Ground-state bootstrap of an anharmonic well in a magnetic field

A spinless particle of unit mass and charge moves in ℝ², with ħ = 1, in a uniform field B = 0.5 across the plane. H = ½(p − A)² + V, with A = ½B(−y, x) and
  V = x⁴ + y² + y⁴ + y.
Bound the ground energy E₀ on both sides.

Bounds, including those on V and trial energies, are rounded outwards (lower ones down, upper ones up). Widths and growth factors come from the printed numbers.

Expanded,
  H = 0.5p_x² + 0.5p_y² − 0.25xp_y + 0.25yp_x + x⁴ + y⁴ + 0.03125x² + 1.03125y² + y.
Means are averaged over the symmetry x → −x with complex conjugation. The equations of motion are
  i[H, x] = p_x + 0.25y
  i[H, y] = p_y − 0.25x
  i[H, p_x] = 0.25p_y − 4x³ − 0.0625x
  i[H, p_y] = −0.25p_x − 4y³ − 2.0625y − 1
and stationarity gives
  O = x: ⟨p_x⟩ + 0.25⟨y⟩ = 0
  O = p_y: (−4⟨p_x⟩ − 64⟨y³⟩ − 33⟨y⟩ − 16)/16 = 0
  O = xy: ⟨xp_y⟩ + ⟨yp_x⟩ − 0.25⟨x²⟩ + 0.25⟨y²⟩ = 0
  O = xp_x: (16⟨p_x²⟩ + 4⟨xp_y⟩ + 4⟨yp_x⟩ − 64⟨x⁴⟩ − ⟨x²⟩)/16 = 0
  O = yp_y: (16⟨p_y²⟩ − 4⟨xp_y⟩ − 4⟨yp_x⟩ − 64⟨y⁴⟩ − 33⟨y²⟩ − 16⟨y⟩)/16 = 0
No operator lowers the ground energy, so ⟨O†[H, O]⟩ ≥ 0:
  O = x − iy: −⟨xp_y⟩ + ⟨yp_x⟩ + 0.25⟨x²⟩ + 0.25⟨y²⟩ + 1 ≥ 0
  O = p_x + ip_y: (−4⟨p_x²⟩ − 4⟨p_y²⟩ + 64⟨x³p_y⟩ − 64⟨y³p_x⟩ + ⟨xp_y⟩ − 33⟨yp_x⟩ − 16⟨p_x⟩ + 96⟨x²⟩ + 96⟨y²⟩ + 17)/16 ≥ 0
  O = p_x − ip_y: (4⟨p_x²⟩ + 4⟨p_y²⟩ − 64⟨x³p_y⟩ + 64⟨y³p_x⟩ − ⟨xp_y⟩ + 33⟨yp_x⟩ + 16⟨p_x⟩ + 96⟨x²⟩ + 96⟨y²⟩ + 17)/16 ≥ 0
  O = p_x − ix: (−32⟨p_x²⟩ + 8⟨xp_y⟩ − 8⟨yp_x⟩ − 128⟨x⁴⟩ + 190⟨x²⟩ + 17)/32 ≥ 0
  O = p_y − iy: (−32⟨p_y²⟩ + 8⟨xp_y⟩ − 8⟨yp_x⟩ − 128⟨y⁴⟩ + 126⟨y²⟩ − 32⟨y⟩ + 49)/32 ≥ 0

The lowest Landau level and V ≥ −0.215, which a sum of squares proves, give E₀ ≥ 0.035. With mixed moments, H equals 1.18 + v†Gv, where the positive pivots of G's Gaussian elimination show that it is a sum of squares:
  v = (ip_y, p_x, y², x², y, ix, 1), G = [0.5, 0.079, −0.198, 0, 0.864, −0.125, 0.219; 0.079, 0.5, 0, 0, 0.125, −0.637, 0; −0.198, 0, 1, 0, 0, 0.01, −0.301; 0, 0, 0, 1, 0, 0, −0.395; 0.864, 0.125, 0, 0, 1.63325, −0.201, 0.302; −0.125, −0.637, 0.01, 0, −0.201, 0.82125, −0.011; 0.219, 0, −0.301, −0.395, 0.302, −0.011, 0.321], pivots ≈ 0.50, 0.49, 0.92, 1.0, 0.012, 0.0085, 0.017
So E₀ ≥ 1.18.

By themselves, squares O†O with O above weight 2 add nothing, since their leading terms can't cancel. They count in the rows that impose both ⟨O†O⟩ ≥ 0 and ⟨O†[H, O]⟩ ≥ 0. The weights are 1 for x and y and 2 for each momentum. The table has the least and greatest ⟨H⟩ that the constraints allow, for all O up to a weight, from exactly checked semidefinite duals. The width between them is relative to E₀ − min V ≈ 1.72.

constraints | free moments | lower | upper | width | seconds
squares only | 16 | 1.20 | none | — | 0.02
both, weight 2 | 13 | 1.20 | 2.02 | 0.48 | 0.04
both, weight 3 | 27 | 1.4985 | 1.532 | 0.019 | 0.1
both, weight 4 | 43 | 1.501654 | 1.50216 | 2.9×10⁻⁴ | 0.5
both, weight 5 | 70 | 1.50166689 | 1.50166753 | 3.7×10⁻⁷ | 2

A trial state with 46 oscillator states a mode gives E₀ ≤ 1.50166693. With constraints left out at weight 3, each bound's distance from the opposite end of the best interval, [1.50166689, 1.50166693], grows by the factor in brackets:

restriction | lower | upper
momenta appear in no product | 1.4929 (×2.8) | 2.02 (×17)
no O above weight 2 mixes variables | 1.4984 (×1.0) | 1.532 (×1.0)
⟨O†[H, O]⟩ ≥ 0 only to weight 2, stationarity kept | 1.20 (×95) | 2.02 (×17)
⟨O†O⟩ only to weight 2 | 1.20 (×95) | 2.01 (×17)

With ⟨H⟩ at most the trial state's energy, the constraints bound other means, beside uncertified values.

mean of | certified at weight 3 | an optimum with squares only
L = xp_y − yp_x | [0.0124, 0.0172] | 0.015
x² + y² | [0.5552, 0.5617] | 0.69
y | [−0.2189, −0.2136] | −0.19
x² − y² | [0.0118, 0.0213] | 0.094
(x² + y²)² | [0.568, 0.582] | 0.52

The trial states (x + iy)ᵐ exp(−(x² + y²)/4v) have energies
  m = 0: 0.25/v + 1.0625v + 6v² ≤ 1.641 at v = 0.25
  m = 1: 0.5/v − 0.25 + 2.125v + 18v² ≤ 3.362 at v = 0.22
At B = 0, weight 3 and a trial state put the ground energy in [1.4828, 1.4860], so the diamagnetic shift is in [0.01566, 0.01887]. In other fields, at weight 3:

B | E₀ | ⟨xp_y − yp_x⟩
0.25 | [1.486, 1.521] | [−0.001, 0.018]
0.75 | [1.518, 1.551] | [0.016, 0.035]
1 | [1.545, 1.577] | [0.023, 0.043]